Exactly solvable pieces for the spin-3/2 Heisenberg model on the hyperhoneycomb lattice, J = (1, 1)

Spins 3/2 sit on the infinite hyperhoneycomb lattice (the three-coordinated net (10,3)-b). Its 3D cell has four sites (A1 to A4), and A2(0,1,0) is A2 shifted by (0,1,0) cells. Each cell's six bonds form two symmetry classes:
class 1, J₁ = 1: A1–A4, A2–A3 (making dimers)
class 2, J₂ = 1: A1–A2, A1–A2(0,1,0), A3–A4(0,0,−1), A3–A4(1,0,−1) (making chains)
H = Σ J Sᵢ·Sⱼ counts each bond once, with ħ = 1. Bound the ground-state energy per site, e.

Decimal bounds are rounded outwards (lower ones down, upper ones up). Gaps and percentages come from the printed numbers.

Let cₖ be the mean of ⟨S·S⟩ over class k. The classes have 1/2 and 1 bonds per site, so e = (1/2)c₁ + c₂. An operator inequality on a small piece, averaged over its symmetry copies, constrains c₁ and c₂ in any state. Minimizing e under such constraints gives a lower bound. A piece's sites are numbered as listed, and a sum of spins shares its letter with its quantum number.

Single bonds allow −15/4 ≤ c₁, c₂ ≤ 9/4, so e ≥ −45/8, with the optimum c = (−15/4, −15/4).

Stars.
(a) On the three-arm star {A1, A2, A4, A2(0,1,0)}, K = S₂+S₃+S₄ and T = S₁+K give S₁·K = (1/2)T(T+1) − (1/2)K(K+1) − 15/8, with minimum −33/4 at (K, T) = (9/2, 3) (next −27/4 at (7/2, 2), then −21/4 at (5/2, 1)). Its bonds 1–3 (class 1) and 1–2, 1–4 (class 2) give c₁ + 2c₂ ≥ −33/4, which the last optimum's −45/4 violates.
By (a), e = (1/2)(c₁ + 2c₂) ≥ −33/8, now at c = (−15/4, −9/4).

Trial states give upper bounds.
Put A2 and A4 down and A1 and A3 up in every cell. Then 2 of 2 and 4 of 4 bonds are antiparallel, so c = (−9/4, −9/4) and e ≤ −27/8 = −3.375.
On each antiparallel bond, with i up and j down, now apply exp(−2iθ SˣᵢSʸⱼ), and write s = sin θ, u = cos θ. These gates commute, and a partner of spin S shortens a site's mean spin by u^(2S). Summing 2S over a site's partners gives m = 9. With g = uᵐ⁻¹, a gated bond's ⟨S·S⟩ is multiplied by gᵢgⱼ + s(gᵢ + gⱼ):
  c₁ = −(9/4)u¹⁶ − (9/2)su⁸
  c₂ = −(9/4)u¹⁶ − (9/2)su⁸
At s = 0.12, c ≈ (−2.51306, −2.51306) and e ≤ −3.7695.

Each row keeps the pieces above it, except in the last column. Gaps run from the exact fractions above to the −3.7695 of the gated state, relative to its magnitude.
pieces added | inequalities kept for these pieces (the strongest for each left side) | e ≥ | gap | e ≥ from these and single bonds
single bonds | 4 | −5.6250 | 49% | −5.6250
stars | 3 | −4.1250 | 9.4% | −4.1250
Of the inequalities kept in all rows together, two aren't printed above, as no bound in the table needs them.

So −4.1250 ≤ e ≤ −3.7695. With e ≤ −3.7695, the inequalities above force c₁ ≤ −0.039; c₂ ≤ −1.894.

Varying J₂ alone also uses:
  2c₂ ≥ −6, from equal weights on the two-arm star {A1, A2, A2(0,1,0)}
The bound is then a broken line:
J₂ | optimal c | e ≥
0 to 1 | (−15/4, −9/4) | −15/8 − (9/4)J₂
1 to 2 | (−9/4, −3) | −9/8 − 3J₂